Young-diagram inequalities for an SU(3) strip with four sites, one square, four pentagons and one pendant site per cell

For each n ∈ ℤ, the sites aₙ, bₙ, cₙ and dₙ have three states (colours), P swaps two sites, and

H = Σₙ [3 [P(aₙ, bₙ) + P(aₙ, cₙ) + P(cₙ, bₙ₊₁) + P(cₙ, cₙ₊₁)] + 4 [P(bₙ, aₙ₊₁) + P(cₙ, dₙ)]].

Bound the ground-state energy per cell, e, in exact rationals.

Bounds and percentage ranges are rounded outwards (lower ends down, upper ends up), but values after ≈ are rounded to the nearest. The gap and percentages come from the printed bounds.

Averaged over n, let x = ⟨P(aₙ, bₙ)⟩, y = ⟨P(aₙ, cₙ) + P(cₙ, bₙ₊₁)⟩/2, z = ⟨P(bₙ, aₙ₊₁)⟩, u = ⟨P(cₙ, dₙ)⟩ and v = ⟨P(cₙ, cₙ₊₁)⟩, so that e = 3x + 6y + 4z + 4u + 3v. A block here is two groups of sites, with one coupling inside each and one between them. The sum P(A) of all swaps in a group equals Σ(column − row) over the boxes of its Young diagram, which has at most three rows and is written by row lengths. The swaps across are P(A; B) = P(A ∪ B) − P(A) − P(B), and α⊗β → γ gives the diagrams of A, B and A ∪ B. A block's lowest level, averaged over its images under the lattice's symmetries, is a linear inequality on the means, and a linear program combines these.

Single bonds give x ≥ −1, y ≥ −1, z ≥ −1, u ≥ −1 and v ≥ −1, so e ≥ −3 − 6 − 4 − 4 − 3 = −20. Such blocks of three gain nothing in x, y, z, u and v alone.

Blocks of four sites:
- P(c₁, a₂; b₂, c₂) is least for [11]⊗[2] → [211], at −2 + 1 − 1 = −2, tied with [2]⊗[11] → [211] and [2]⊗[2] → [22], so x + 2y + v ≥ −2 (the last optimum had −4).
Then e = 3(x + 2y + v) + 4z + 4u ≥ −6 − 4 − 4 = −14. An optimal point is x = −1/2, y = −1/2, z = −1, u = −1, v = −1/2.

Blocks of up to five sites:
- P(b₁, b₂, c₂; a₂) is least for [21]⊗[1] → [211], at −2 − 0 = −2, so x + y + z ≥ −2.
- P(a₁, d₁, b₂, c₂; c₁) is least for [22]⊗[1] → [221], at −2 − 0 = −2, tied with [31]⊗[1] → [311], so 2y + u + v ≥ −2 (was −5/2).
- P(c₁, a₂, d₂, c₃; c₂) is least for [22]⊗[1] → [221], at −2 − 0 = −2, tied with [31]⊗[1] → [311], so y + u + 2v ≥ −2 (was −5/2).
Then e = 3(x + y + z) + (2y + u + v) + (y + u + 2v) + z + 2u ≥ −6 − 2 − 2 − 1 − 2 = −13. An optimal point is x = −2/3, y = −1/3, z = −1, u = −1, v = −1/3.

Blocks of six sites:
- P(c₁, a₂, d₂, b₃, c₃; c₂) is least for [32]⊗[1] → [321], at 0 − 2 = −2, tied with [41]⊗[1] → [411], so 2y + u + 2v ≥ −2 (was −7/3).
Then e = 3(x + y + z) + (3/2)(2y + u + 2v) + z + (5/2)u ≥ −6 − 3 − 1 − 5/2 = −25/2 = −12.5. An optimal point is x = −1/2, y = −1/2, z = −1, u = −1, v = 0.

Bring in the uncoupled p = ⟨P(bₙ, cₙ) + P(cₙ, aₙ₊₁)⟩/2, q = ⟨P(aₙ, aₙ₊₁) + P(bₙ, bₙ₊₁)⟩/2 and r = ⟨P(bₙ, cₙ₊₁) + P(cₙ, aₙ₊₂)⟩/2, which must cancel in the end:
- P(a₁, b₂, c₂; b₁, c₁, a₂) + 2P(b₁, c₁, a₂) is least for [111]⊗[111] → [222], at (−3 + 3 + 3) + 2×(−3) = −3, tied with four others, so 2x + 3y + 2z + v + 4p + 2q + r ≥ −3.
- 3P(b₁, b₂, c₂; a₂) − P(b₁, b₂, c₂) is least for [21]⊗[1] → [211], at 3(−2 − 0) − 0 = −6, tied with [3]⊗[1] → [31], so 3x + 3y + 3z − p − q − r ≥ −6.
- P(c₁, a₂, a₃, c₃; b₂) is least for [22]⊗[1] → [221], at −2 − 0 = −2, tied with [31]⊗[1] → [311], so x + y + z + r ≥ −2.
- P(b₁, a₃; a₂, b₂) is least for [11]⊗[2] → [211], at −2 + 1 − 1 = −2, tied with [2]⊗[11] → [211] and [2]⊗[2] → [22], so z + q ≥ −1.
Then e = (3/17)(2x + 3y + 2z + v + 4p + 2q + r) + (12/17)(3x + 3y + 3z − p − q − r) + (9/17)(x + y + z + r) + (24/17)(2y + u + 2v) + (11/17)z + (6/17)(z + q) + (44/17)u ≥ −9/17 − 72/17 − 18/17 − 48/17 − 11/17 − 6/17 − 44/17 = −208/17 ≈ −12.2353. An optimal point is x = −1/2, y = −7/17, z = −1, u = −1, v = −3/34, p = 6/17, q = 0, r = −3/34.

All two-group blocks of up to six among nine consecutive sites (ordered a₁, b₁, c₁, d₁, a₂, …), with 21 unknowns, give e ≥ −12.0366 from 13 inequalities, a separate certificate that is not printed. The uncoupled p, q and r were picked with hindsight, by trying subsets of the means in this program's certificate.

From above, take products of antisymmetrized blocks. A swap is −1 inside one, and between blocks its mean is the chance of equal colours. Periods of 1, 2 and 3 cells were searched.
- Single sites, repeated every two cells: give colour 1 to a₁, d₁, a₂, d₂, colour 2 to b₁, c₁ and colour 3 to b₂, c₂. Then x = 0, y = 0, z = 0, u = 0 and v = 0, so e ≤ 0.
- Pairs, repeated every two cells: antisymmetrize b₁a₂ in colours {1, 2}, c₁d₁ in colours {1, 2}, b₂a₃ in colours {1, 3} and c₂d₂ in colours {1, 3}. Then x = 1/4, y = 1/4, z = −1, u = −1 and v = 1/4, so e ≤ −5.
- Up to three sites, repeated every three cells: antisymmetrize a₁c₁d₁ in a singlet, b₁a₂b₂ in a singlet, c₂d₂b₃ in a singlet and a₃c₃d₃ in a singlet. Then x = (2×1/3 − 1)/3 = −1/9, y = (−3×1 + 3×1/3)/6 = −1/3, z = (−1 + 2×1/3)/3 = −1/9, u = −1 and v = 1/3, so e ≤ −52/9 ≈ −5.7778.

Numerically, weighted clusters of 9 sites certify e ≥ −10.725 (0.5 s for the best cluster tried), and a matrix-product state of bond dimension 32 certifies e ≤ −8.959 (5 s). The gap between the rational bounds −12.0366 (from all two-group blocks) and −52/9 is 6.26, about 40% of the best upper bound's depth below the infinite-temperature energy of 20/3. By the numerical bounds, the rational lower bound's own error is 20 to 50% of that gap.

The matrix-product state has x = −0.473, y = −0.227, z = −0.651, u = −0.888, v = −0.007, p = 0.490, q = 0.122 and r = 0.344 (uncertified).

With coupling J on the x, y and v bonds, e = Jx + 2Jy + 4z + 4u + Jv. Leaving out the uncoupled pairs, the inequalities above give:

J | optimal x, y, z, u, v | e ≥
0 to 4 | −1, 0, −1, −1, −1/2 | −8 − (3/2)J
4 to 16 | −1, −1/2, −1/2, −1, 0 | −6 − 2J